A particle in a wavy disc with the harmonics 4, 5 and 6

A hard wall follows (1.5ρ cos t, ρ sin t), with ρ = 1 − 0.05 cos 4t + 0.05 cos 5t − 0.05 cos 6t. Bound the lowest eigenvalue λ of the continuum −∇² inside.

Bounds, including those on the sums u and v, are rounded outwards (lower ones down, upper ones up). Percentages come from the printed bounds.

The area is 1.505625π, so Faber–Krahn gives λ ≥ 3.841. In polar coordinates, these two sums solve −∇²ψ = k²ψ exactly, for k = 2.03 and 2.12:

u = J₀(2.03r) + 0.02 J₁(2.03r) cos θ + 0.63 J₂(2.03r) cos 2θ − 0.26 J₃(2.03r) cos 3θ + 0.23 J₄(2.03r) cos 4θ + 2.8 J₅(2.03r) cos 5θ − 13 J₆(2.03r) cos 6θ
v = J₀(2.12r) + 0.16 J₁(2.12r) cos θ + 0.51 J₂(2.12r) cos 2θ − 0.15 J₃(2.12r) cos 3θ + 0.3 J₄(2.12r) cos 4θ + 1.6 J₅(2.12r) cos 5θ − 9.2 J₆(2.12r) cos 6θ

Along the part of the wall that symmetry doesn't repeat, with each term rounded to three decimals and left out if that gives zero:

t | r, θ | u on the wall | v on the wall
0° | 1.425, 0.0° | −0.222 + 0.008 + 0.304 − 0.075 + 0.027 + 0.103 − 0.122 = 0.023 | −0.267 + 0.053 + 0.248 − 0.047 + 0.040 + 0.071 − 0.109 = −0.011
15° | 1.454, 10.1° | −0.243 + 0.007 + 0.287 − 0.067 + 0.022 + 0.071 − 0.066 = 0.011 | −0.287 + 0.048 + 0.233 − 0.042 + 0.033 + 0.049 − 0.059 = −0.025
30° | 1.436, 21.1° | −0.230 + 0.007 + 0.226 − 0.035 + 0.003 − 0.028 + 0.075 = 0.018 | −0.275 + 0.048 + 0.184 − 0.021 + 0.004 − 0.019 + 0.067 = −0.012
45° | 1.293, 33.7° | −0.109 + 0.008 + 0.112 + 0.012 − 0.014 − 0.066 + 0.067 = 0.010 | −0.161 + 0.057 + 0.093 + 0.008 − 0.021 − 0.046 + 0.060 = −0.010
60° | 1.146, 49.1° | 0.042 + 0.007 − 0.038 + 0.040 − 0.013 − 0.016 − 0.015 = 0.007 | −0.012 + 0.054 − 0.032 + 0.026 − 0.019 − 0.011 − 0.014 = −0.008
75° | 1.065, 68.1° | 0.131 + 0.004 − 0.176 + 0.037 + 0.027 − 0.016 = 0.007 | 0.078 + 0.033 − 0.150 + 0.024 + 0.001 + 0.019 − 0.015 = −0.010
90° | 1.000, 90.0° | 0.207 − 0.226 + 0.008 + 0.017 = 0.006 | 0.155 − 0.193 + 0.013 + 0.015 = −0.010
105° | 0.965, 111.9° | 0.248 − 0.004 − 0.156 − 0.029 − 0.017 − 0.009 = 0.033 | 0.198 − 0.034 − 0.134 − 0.019 − 0.012 − 0.008 = −0.009
120° | 1.088, 130.9° | 0.105 − 0.007 − 0.036 − 0.036 − 0.011 + 0.013 − 0.011 = 0.017 | 0.052 − 0.056 − 0.030 − 0.023 − 0.016 + 0.009 − 0.010 = −0.074
135° | 1.384, 146.3° | −0.189 − 0.007 + 0.116 − 0.014 − 0.017 + 0.089 + 0.096 = 0.074 | −0.237 − 0.048 + 0.095 − 0.009 − 0.026 + 0.061 + 0.086 = −0.078
150° | 1.557, 158.9° | −0.309 − 0.005 + 0.227 + 0.040 + 0.004 + 0.039 + 0.115 = 0.111 | −0.344 − 0.033 + 0.181 + 0.024 + 0.005 + 0.027 + 0.102 = −0.038
165° | 1.416, 169.9° | −0.215 − 0.008 + 0.285 + 0.064 + 0.020 − 0.064 − 0.058 = 0.024 | −0.261 − 0.053 + 0.233 + 0.040 + 0.030 − 0.044 − 0.051 = −0.106
180° | 1.275, 180.0° | −0.091 − 0.009 + 0.288 + 0.061 + 0.019 − 0.064 − 0.067 = 0.137 | −0.144 − 0.071 + 0.240 + 0.038 + 0.029 − 0.044 − 0.060 = −0.012

A fine grid with a bound on the second derivative proves u ≥ 0.0052 and v ≤ −0.0076 on the whole wall. As v(0) = 1, a nodal domain of v lies inside, so λ ≤ 2.12² = 4.4944. If u were negative somewhere inside, that nodal domain would have the level 2.03², and so by Faber–Krahn an area of at least 1.403π. For r ≤ 0.35, |Jₘ(x)| ≤ (x/2)ᵐ/m! gives u ≥ J₀(0.7105) − 0.050 > 0. The remaining area 1.383125π is too small. So u is positive, and by Barta λ ≥ 2.03² = 4.1209. Linear programs for the coefficients, which must leave a margin for the gaps in the grid, give:

highest order | lower | upper | gap/upper | time
0 | 2.38 | 6.24 | 62% | 0.2 s
1 | 2.53 | 5.79 | 56% | 0.4 s
2 | 3.69 | 4.72 | 22% | 0.4 s
4 | 3.77 | 4.68 | 19% | 0.3 s
7 | 4.16 | 4.42 | 5.9% | 0.5 s
11 | 4.22 | 4.36 | 3.2% | 0.7 s
17 | 4.259 | 4.328 | 1.6% | 1.0 s

The best lower bound, 4.259, beats Faber–Krahn by 11%.